Ground-state phase diagram of the Ising model on the centred rectangular lattice

The infinite centred rectangular lattice consists of the integer points (x, y) with x + y even, with metric R² = x² + 2y². Each site has a spin σ = ±1, and H = Σ J σᵢσⱼ − Σ h σᵢ, counting each pair once, with couplings labelled by symmetry class.

class | R² | example | pairs per site
1 | 3 | (0,0) to (1,1) | 2
4 | 11 | (0,0) to (3,1) | 2
5 | 12 | (0,0) to (2,2) | 2

Bound the ground-state energy per site, E₀, for all real J₁, J₄, J₅ and h.

With spatial averages M = ⟨σ⟩ and C = ⟨σᵢσⱼ⟩, the energy per site is E = −hM + 2J₁C₁ + 2J₄C₄ + 2J₅C₅. An inequality that holds in every state of a small cluster can be averaged over all the cluster's symmetry images. That makes it a linear constraint on these moments in any configuration, periodic or not. Below, a, b, c, … are the values on a cluster's sites, in order, and brackets give the classes of their pairs. A star marks the image under reversal of all spins.

On the pair a (0,0), b (2,2) [in class 5], L₁ = ⟨(1−a)(1−b)⟩ = 1 − 2M + C₅ ≥ 0.
On (0,0), (3,1) [in class 4], L₂ = ⟨(1−a)(1−b)⟩ = 1 − 2M + C₄ ≥ 0.
On (0,0), (1,1) [in class 1], L₃ = ⟨(1−a)(1−b)⟩ = 1 − 2M + C₁ ≥ 0.
On the straight row a (0,0), b (1,1), c (2,2) [ab, bc in class 1; ac in 5], ⟨(a−b+c)²⟩ = 3 − 4C₁ + 2C₅ ≥ 1, as the sum is odd, so L₄ = 1 − 2C₁ + C₅ ≥ 0.
On (1,−1), (0,0), (3,1) [ab in 1; bc in 4; ac in 5], (a−b+c)² ≥ 1 gives L₅ = 1 − C₁ − C₄ + C₅ ≥ 0.
On the sites of L₅, (b+c−a)² ≥ 1 gives L₆ = 1 − C₁ + C₄ − C₅ ≥ 0.
On the sites of L₅, (a+b−c)² ≥ 1 gives L₇ = 1 + C₁ − C₄ − C₅ ≥ 0.
On the sites of L₅, (a+b+c)² ≥ 1 gives L₈ = 1 + C₁ + C₄ + C₅ ≥ 0.
On the sites of L₄, (a+b+c)² ≥ 1 gives L₉ = 1 + 2C₁ + C₅ ≥ 0.

These and their starred images enclose a polytope with 11 vertices, listed here up to reversal. As E is linear, its least value at a vertex bounds E₀ from below.

vertex | k with Lₖ = 0 | M | C₁ | C₄ | C₅ | E
I | 1, 2, 3, 4, 5, 6, 7 | 1 | 1 | 1 | 1 | 2J₁ + 2J₄ + 2J₅ − h
II | 2, 2*, 3, 3*, 6, 7, 8, 9 | 0 | −1 | −1 | 1 | 2J₅ − 2J₁ − 2J₄
III | 1, 3, 5, 7, 9 | 1/3 | −1/3 | 1 | −1/3 | (6J₄ − 2J₁ − 2J₅ − h)/3
IV | 1, 2, 3, 8, 9 | 1/3 | −1/3 | −1/3 | −1/3 | (−2J₁ − 2J₄ − 2J₅ − h)/3
V | 1, 1*, 4, 5, 8, 9 | 0 | 0 | 0 | −1 | −2J₅
VI | 1, 2, 4, 8 | 1/5 | 1/5 | −3/5 | −3/5 | (2J₁ − 6J₄ − 6J₅ − h)/5
VII | 2, 2*, 4, 6, 8 | 0 | 1/3 | −1 | −1/3 | (2J₁ − 6J₄ − 2J₅)/3

Periodic structures realize these:
I: σ = +1 everywhere.
II: σ = −1 only where x ≡ 0 mod 2 (2-site cell).
III: σ = −1 only where x ≡ 0 mod 3 (3-site cell).
IV: σ = −1 only where y ≡ 0 mod 3 (3-site cell).
V: σ = −1 only where y ≡ 0, 1 mod 4 (4-site cell).
VI: σ = −1 only where x ≡ 0, 1 mod 5 (5-site cell).
VII: σ = −1 only where x ≡ 0, 1, 2 mod 6 (6-site cell).

As all 11 are realized, the bound is always exact. A realized vertex is a ground state wherever no adjacent vertex (in brackets) is lower, for example:
V: 2J₁ + 2J₄ + 4J₅ ≥ h (I), 2J₁ + 2J₄ + 4J₅ + h ≥ 0 (I*), 6J₄ + 4J₅ ≥ 2J₁ + h (III), 6J₄ + 4J₅ + h ≥ 2J₁ (III*), 4J₅ ≥ 2J₁ + 2J₄ + h (IV), 4J₅ + h ≥ 2J₁ + 2J₄ (IV*), 2J₁ + 4J₅ ≥ 6J₄ + h (VI), 2J₁ + 4J₅ + h ≥ 6J₄ (VI*).
VI: 2J₁ + 4J₄ + 4J₅ ≥ h (I), 4J₄ + 4J₅ ≥ 8J₁ + h (IV), 6J₄ + h ≥ 2J₁ + 4J₅ (V), 4J₁ + 8J₅ + 3h ≥ 12J₄ (VII).
VII: 4J₁ + 12J₄ + 8J₅ ≥ 3h (I), 4J₁ + 12J₄ + 8J₅ + 3h ≥ 0 (I*), J₅ ≥ J₁ (II), 12J₄ ≥ 4J₁ + 8J₅ + 3h (VI), 12J₄ + 3h ≥ 4J₁ + 8J₅ (VI*).

The last table starts from the box in which each moment has its own range, and admits the Lₖ by cluster size. It counts the region's vertices and those that a structure realizes. The searches whose results were kept took under 0.01 s, with candidate clusters and inequalities already listed.

inequalities | vertices | realized | relative volume
none | 16 | 2 | 11.7
up to 2 sites | 9 | 3 | 2.93
up to 3 sites | 11 | 11 | 1.00